The vorticity at which a superconducting ring nucleates in a non-uniform field

The linearized Ginzburg–Landau operator H = (−i∇ − A)² acts on the continuum ring 1/2 < r < 1, with ψ = 0 at r = 1/2 and ∂ψ/∂r = 0 at r = 1. The field is B = 2 − 4r², in the hole too, plus a line of 0.5 flux quanta at the centre, so A_φ = 0.5/r + r − r³. Which angular factor e^(imφ) has the lowest level E, and what is E?

Bounds are rounded outwards (lower ones down, upper ones up). Gaps come from the printed numbers.

The enclosed flux is Φ = 0.5 + r² − r⁴ quanta, and sector m has the potential (m − Φ)²/r². Since 0.5 ≤ Φ ≤ 0.75, any m < 0 or m > 1 has a higher potential everywhere than the nearer of those two, and can't be lowest. Put r = 1/2 + ½x and call the radial function f(x). For f > 0 obeying the boundary conditions, a sector's lowest level lies within the range of Hf/f (Barta). When its numerator and denominator are expanded in x^j(1 − x)^(n − j), with n the larger degree, Hf/f is a weighted mean of the ratios of their coefficients. Numerical solutions suggest separating the sectors at 7.9.

m = 1: Hf = [−(256 + 512x + 256x²)f″ − (256 + 256x)f′ + (25 − 40x + 36x² + 24x³ − 18x⁴ + 8x⁵ + 20x⁶ + 8x⁷ + x⁸)f]/(64 + 128x + 64x²), with f′(1) = 0.
  f = x(18 − 9x + x² − 2x³ + x⁴), f′ = 18 − 18x + 3x² − 8x³ + 5x⁴,
  Hf/f = (8130 + 10575x + 7945x² − 3310x³ − 6799x⁴ + 218x⁵ + 258x⁶ + 32x⁷ − 68x⁸ − 33x⁹ + 5x¹⁰ + 6x¹¹ + x¹²)/(1152 + 1728x + 64x² − 576x³ − 128x⁴ + 64x⁶).
The ratios are 8130/1152 ≈ 7.06, 108135/15552 ≈ 6.95, 660850/95104 ≈ 6.95, 2446365/348544 ≈ 7.02, 6090161/852928 ≈ 7.14, 10708776/1468544 ≈ 7.29, 13599592/1824320 ≈ 7.45, 12535104/1647488 ≈ 7.61, 8301152/1073344 ≈ 7.73, 3840896/491968 ≈ 7.81, 1174464/150592 ≈ 7.80, 212032/27648 ≈ 7.67, 16960/2304 ≈ 7.36, all below 7.9.

m = 0: Hf = [−(256 + 512x + 256x²)f″ − (256 + 256x)f′ + (121 + 88x − 28x² − 104x³ − 50x⁴ + 8x⁵ + 20x⁶ + 8x⁷ + x⁸)f]/(64 + 128x + 64x²).
  f = x(180 − 90x + 12x² − 19x³ + 8x⁴), f′ = 180 − 180x + 36x² − 76x³ + 40x⁴,
  Hf/f = (95508 + 109398x + 56076x² − 31779x³ − 51880x⁴ + 5928x⁵ + 4032x⁶ − 146x⁷ − 852x⁸ − 310x⁹ + 20x¹⁰ + 45x¹¹ + 8x¹²)/(11520 + 17280x + 768x² − 5440x³ − 1152x⁴ − 192x⁵ + 512x⁶).
The ratios are 95508/11520 ≈ 8.291, 1255494/155520 ≈ 8.073, 7562982/951168 ≈ 7.951, 27557631/3487040 ≈ 7.903, 67512659/8538048 ≈ 7.907, 116919640/14713152 ≈ 7.947, 146490680/18299072 ≈ 8.005, 133554464/16549824 ≈ 8.070, 87784384/10800960 ≈ 8.127, 40499776/4959808 ≈ 8.166, 12424640/1520832 ≈ 8.170, 2269888/279552 ≈ 8.120, 186048/23296 ≈ 7.986, all above 7.9.

So the ground state has m = 1. Polynomials fitted to flatten Hf/f about the numerical energies, checked exactly, for it and for m = 0, which lies about 0.510 higher:
degree | E ≥ | E ≤ | m = 0 level ≥ | ≤ | E's gap/splitting | seconds
3 | 7.2 | 8.4 | 7.9 | 9.9 | 2.4 | 0.008
4 | 7.2 | 8.4 | 7.6 | 9.0 | 2.4 | 0.01
6 | 7.531 | 7.596 | 8.040 | 8.108 | 0.13 | 0.01
8 | 7.5608 | 7.5635 | 8.0710 | 8.0739 | 0.0053 | 0.02
11 | 7.562123 | 7.562145 | 8.072434 | 8.072458 | 4.3e-5 | 0.04
15 | 7.562133619 | 7.562133648 | 8.072446022 | 8.072446054 | 5.7e-8 | 0.05

The candidate sectors' lowest levels are about 8.072 (m = 0) and 7.562 (m = 1).

The lowest sector as B is scaled, with the flux line fixed:
factor | m | lower | upper
0.3 | 1 | 7.6927 | 7.6928
0.55 | 1 | 7.6401 | 7.6402
0.85 | 1 | 7.5857 | 7.5858
1 | 1 | 7.5621 | 7.5622
1.1 | 1 | 7.5477 | 7.5478
So E is lower at factor 0.55 than at 0.3, although the field is stronger.